The saturation field of the Kondo–Hubbard model on the triangular lattice

Spin-½ electrons move on an infinite two-dimensional lattice. Each site i also has a localized spin ½, labelled i′. The bond vectors, in the lattice basis, are (1,0), (0,1), (1,1). Each site has six bonds.

  H = −Σ_bonds t T_ij + Σ_sites [U d_i + J_K S_i·S_i′],

with T_ij = Σ_σ (c†_iσ c_jσ + h.c.), n_i = n_i↑ + n_i↓, d_i = n_i↑ n_i↓ and S_i the spin at i. Here t = 1, U = 4 and J_K = 4. There is n = 1 electron per site. A field adds −ω times the total Sᶻ. What is the least ω = ω_c at which the state with all spins up is a ground state?

Bounds are rounded outwards (lower ones down, upper ones up), and Lanczos's values of Δ up; a tiny safety margin can shift even round values. Percentages come from the printed bounds.

A lower bound on ω_c. The polarized state cannot hop, and is an eigenstate of H with energy 1 per site. If one flipped spin changes H by Δ, a dilute gas of them wins for ω < −Δ. Apply 2 S⁻_i − S⁻_i′, summed over the cells R with phase exp(ik·R) at k = (0, π). Lanczos's recursion from this state has the diagonal elements −3.6, 1262/445, ≈1.4540, ≈1.9880, ≈2.5425 and squared couplings 14.24, 146320/7921, ≈18.284, ≈14.372. Numbers marked ≈ are rounded from exact fractions, which the later steps use. Two vectors give Δ = −34/89 − √(2050624/198025 + 14.24) ≤ −5.3413, and further ones −5.8918, −6.1616 and −6.2573.
A larger basis has every configuration, up to translation, that H reaches in a few steps from a flip within one site. With 128 of them, the lowest Δ is about −4.000 at k = (0, 0), −4.929 at (0, π/2), −6.340 at (0, π), −4.395 at (π/3, −π/3), −5.596 at (2π/3, −2π/3), −7.081 at (2π/3, 2π/3) and −6.586 at (π, π/2). At k = (2π/3, 2π/3) the proved bounds are:
steps | configurations | ω_c is at least
1 | 8 | 5.8702
2 | 20 | 6.6011
3 | 38 | 6.8728
4 | 62 | 6.9913
6 | 128 | 7.0805
9 | 272 | 7.1145
12 | 470 | 7.1224
The flip can also fall apart. A hole at k = (2π/3, 2π/3) changes H by at most −3.9999, and a distant down electron at k = (0, 0) by at most −3.0000, so ω_c ≥ 6.9999, which is no better.

An upper bound. Spread the terms of one cell of H − ωSᶻ − μ Σ n_i over equivalent places in a cluster operator h. The whole is then a positive sum of symmetric copies of h, so if all spins up is lowest in each, it is an exact ground state. The table has the least ω for which this was proved, with each type of term's total shared equally and with the shares optimized. Sites are named by position, so 10 is the site at (1,0).
row | sites | bonds | equal weights | optimized | excess over 7.1224 | seconds
(a) | 00 01 | 1 | 12.392 | 12.392 | 74% | <0.1
(b) | 00 01 11 | 3 | 8.946 | 8.946 | 26% | 0.1
(c) | 00 01 10 11 | 5 | 9.346 | 8.586 | 21% | 0.5

Row (a), with sites numbered from 1 as listed, has bonds 12. At ω = 12.4 and μ = 0.809, take
  h = −3 T_12 + 4(S_1·S_1′ + S_2·S_2′)/2 + 4(d_1 + d_2)/2 − 0.809(n_1 + n_2)/2 − 12.4(Sᶻ_1 + Sᶻ_2)/2 − 12.4(Sᶻ_1′ + Sᶻ_2′)/2.
All spins up has −12.209. With Sᶻ lower by ½, 1, 3/2, … the lowest levels exceed that by about 0.005, 0.004, 4.60, 5.82, 10.80, 12.40, 18.60, 24.80. So ω_c ≤ 12.4. The table's 12.392 has a separate certificate, not shown, with less rounded coefficients.

Row (b) has bonds 12 13 23. At ω = 8.95 and μ = 0.805, take
  h = −3(T_12 + T_13 + T_23)/3 + 4(S_1·S_1′ + S_2·S_2′ + S_3·S_3′)/3 + 4(d_1 + d_2 + d_3)/3 − 0.805(n_1 + n_2 + n_3)/3 − 8.95(Sᶻ_1 + Sᶻ_2 + Sᶻ_3)/3 − 8.95(Sᶻ_1′ + Sᶻ_2′ + Sᶻ_3′)/3.
All spins up has −8.755. The levels exceed that by about 0.22, 0.002, 0.004, 1.70, 2.74, 3.95, 5.72, 7.67, 8.95, 11.93, 15.14, 17.90. So ω_c ≤ 8.95. The table's 8.946 has a separate certificate.

Row (c) has bonds 12 13 14 24 34. At ω = 8.59 and μ = 0.845, take
  h = −2.003(T_12 + T_13 + T_24 + T_34)/4 − 0.997 T_14 + 1.927(S_1·S_1′ + S_4·S_4′)/2 + 2.073(S_2·S_2′ + S_3·S_3′)/2 + 3.233(d_1 + d_4)/2 + 0.767(d_2 + d_3)/2 − 0.785(n_1 + n_4)/2 − 0.06(n_2 + n_3)/2 − 5.259(Sᶻ_1 + Sᶻ_4)/2 − 3.331(Sᶻ_2 + Sᶻ_3)/2 − 4.137(Sᶻ_1′ + Sᶻ_4′)/2 − 4.453(Sᶻ_2′ + Sᶻ_3′)/2.
All spins up has −8.435. The levels exceed that by about 0.10, 0.001, 0.01, 0.53, 0.86, 1.83, 2.70, 3.51, 4.76, 6.11, 7.36, 9.07, 10.26, 12.19, 15.02, 17.18. So ω_c ≤ 8.59. The table's 8.586 has a separate certificate.

Row (c) is best, and equal weights reach only 8.946. Result: 7.1224 ≤ ω_c ≤ 8.586. So no larger complex can lie more than 1.4636 per flip below the best of the trial states. The upper bound comes from the separate certificate for row (c).